Temple–Kato bounds from the top down for a quadratic-plus-quartic potential on the line

(a) A particle on the line has H = −d²/dx² + V with V = x⁴ + x²/4 (ħ²/2m = 1). E₀ < E₁ < … are its levels among even states. Starting from a crude lower bound on E₂, enclose E₁ and then E₀.
(b) As in (a), with V = 2x⁴ + x²/4.

Bounds are rounded outwards (lower ones down, upper ones up). Gaps and percentages come from the rounded numbers as printed.

(a) By symmetry all formulas are written for x > 0.

The harmonic potential V₀ = 4x² has levels eₙ = 2(4n + 1). Since
  V − V₀ + 225/64 = x⁴ − 15x²/4 + 225/64 = (x² − 15/8)² ≥ 0
min–max gives E₂ ≥ 18 − 225/64 = 927/64 > 43/3.

Write η for a state's mean energy and σ² for its variance. For χ = (x² − 1/4)φ with φ = e^(−x²), (H − 8)χ = (x⁶ − 4x⁴ + 47x²/16 − 1/2)φ. Averaging over the normalized φ², ⟨xⁿ⁺²⟩/⟨xⁿ⟩ = (n + 1)/4, so ⟨x²⟩ = 1/4, ⟨x⁴⟩ = 3/16, ⟨x⁶⟩ = 15/64, ⟨x⁸⟩ = 105/256, ⟨x¹⁰⟩ = 945/1024 and ⟨x¹²⟩ = 10395/4096. Then
  ‖χ‖² = ⟨x⁴ − x²/2 + 1/16⟩ = 3/16 − 1/8 + 1/16 = 1/8
  (χ, (H − 8)χ) = ⟨x⁸ − 17x⁶/4 + 63x⁴/16 − 79x²/64 + 1/8⟩ = 105/256 − 255/256 + 189/256 − 79/256 + 1/8 = −1/32
  ‖(H − 8)χ‖² = ⟨x¹² − 8x¹⁰ + 175x⁸/8 − 49x⁶/2 + 3233x⁴/256 − 47x²/16 + 1/4⟩ = 10395/4096 − 945/128 + 18375/2048 − 735/128 + 9699/4096 − 47/64 + 1/4 = 275/1024
so η₁ = 8 + (−1/32)/(1/8) = 31/4 and σ₁² = (275/1024)/(1/8) − (1/4)² = 267/128. As (H − E₁)(H − 43/3) ≥ 0, E₁ ≥ 31/4 − (267/128)/(43/3 − 31/4) = 18791/2528 > 7.433.

Now E₁ ≥ 22/3 serves in Temple's inequality for the lowest level. For ψ = φ = e^(−3x²/4), (H − 3/2)ψ = (x⁴ − 2x²)φ. Averaging over the normalized φ², ⟨xⁿ⁺²⟩/⟨xⁿ⟩ = (n + 1)/3, so ⟨x²⟩ = 1/3, ⟨x⁴⟩ = 1/3, ⟨x⁶⟩ = 5/9 and ⟨x⁸⟩ = 35/27. Then
  (ψ, (H − 3/2)ψ) = ⟨x⁴ − 2x²⟩ = 1/3 − 2/3 = −1/3
  ‖(H − 3/2)ψ‖² = ⟨x⁸ − 4x⁶ + 4x⁴⟩ = 35/27 − 20/9 + 4/3 = 11/27
so η = 3/2 − 1/3 = 7/6 and σ² = 11/27 − (1/3)² = 8/27. Thus E₀ ≥ 7/6 − (8/27)/(22/3 − 7/6) = 745/666 > 1.118.

Since E₀ ≤ 7/6, also (H − 7/6)(H − E₁) ≥ 0, and χ gives Kato's E₁ ≤ 31/4 + (267/128)/(31/4 − 7/6) = 20393/2528 < 8.067.

So 1.118 ≤ E₀ ≤ 1.167, a gap of 4.3% of the zero-point energy. Numerically (uncertified) E₀ ≈ 1.1488. On the same scale the lower bound misses it by 2.7%, and the upper by 1.6%. The interval 7.433 ≤ E₁ ≤ 8.067, around the numerical 7.7640, is 9.6% of the numerical spacing. Note that η₁ ≈ 7.7500 lies below E₁, so it is no upper bound.

(b) The harmonic potential V₀ = 25x²/4 has levels eₙ = (5/2)(4n + 1). Since
  V − V₀ + 9/2 = 2x⁴ − 6x² + 9/2 = 2(x² − 3/2)² ≥ 0
min–max gives E₂ ≥ 45/2 − 9/2 = 18.

For χ = (x² − 1/5)φ with φ = e^(−5x²/4), (H − 10)χ = (2x⁶ − 32x⁴/5 + 37x²/10 − 1/2)φ. Averaging over the normalized φ², ⟨xⁿ⁺²⟩/⟨xⁿ⟩ = (n + 1)/5, so ⟨x²⟩ = 1/5, ⟨x⁴⟩ = 3/25, ⟨x⁶⟩ = 3/25, ⟨x⁸⟩ = 21/125, ⟨x¹⁰⟩ = 189/625 and ⟨x¹²⟩ = 2079/3125. Then
  ‖χ‖² = ⟨x⁴ − 2x²/5 + 1/25⟩ = 3/25 − 2/25 + 1/25 = 2/25
  (χ, (H − 10)χ) = ⟨2x⁸ − 34x⁶/5 + 249x⁴/50 − 31x²/25 + 1/10⟩ = 42/125 − 102/125 + 747/1250 − 31/125 + 1/10 = −19/625
  ‖(H − 10)χ‖² = ⟨4x¹² − 128x¹⁰/5 + 1394x⁸/25 − 1234x⁶/25 + 2009x⁴/100 − 37x²/10 + 1/4⟩ = 8316/3125 − 24192/3125 + 29274/3125 − 3702/625 + 6027/2500 − 37/50 + 1/4 = 1781/6250
so η₁ = 10 + (−19/625)/(2/25) = 481/50 and σ₁² = (1781/6250)/(2/25) − (19/50)² = 2136/625. As (H − E₁)(H − 18) ≥ 0, E₁ ≥ 481/50 − (2136/625)/(18 − 481/50) = 38599/4190 > 9.212.

Now E₁ ≥ 9 serves in Temple's inequality for the lowest level. For ψ = φ = e^(−x²), (H − 2)ψ = (2x⁴ − 15x²/4)φ. Averaging over the normalized φ², ⟨xⁿ⁺²⟩/⟨xⁿ⟩ = (n + 1)/4, so ⟨x²⟩ = 1/4, ⟨x⁴⟩ = 3/16, ⟨x⁶⟩ = 15/64 and ⟨x⁸⟩ = 105/256. Then
  (ψ, (H − 2)ψ) = ⟨2x⁴ − 15x²/4⟩ = 3/8 − 15/16 = −9/16
  ‖(H − 2)ψ‖² = ⟨4x⁸ − 15x⁶ + 225x⁴/16⟩ = 105/64 − 225/64 + 675/256 = 195/256
so η = 2 − 9/16 = 23/16 and σ² = 195/256 − (9/16)² = 57/128. Thus E₀ ≥ 23/16 − (57/128)/(9 − 23/16) = 2669/1936 > 1.378.

Since E₀ ≤ 23/16, also (H − 23/16)(H − E₁) ≥ 0, and χ gives Kato's E₁ ≤ 481/50 + (2136/625)/(481/50 − 23/16) < 10.038.

So 1.378 ≤ E₀ ≤ 1.438, a gap of 4.3% of the zero-point energy. Numerically (uncertified) E₀ ≈ 1.4068. On the same scale the lower bound misses it by 2.0%, and the upper by 2.2%. The interval 9.212 ≤ E₁ ≤ 10.038, around the numerical 9.6391, is 10% of the numerical spacing. Note that η₁ ≈ 9.6200 lies below E₁, so it is no upper bound.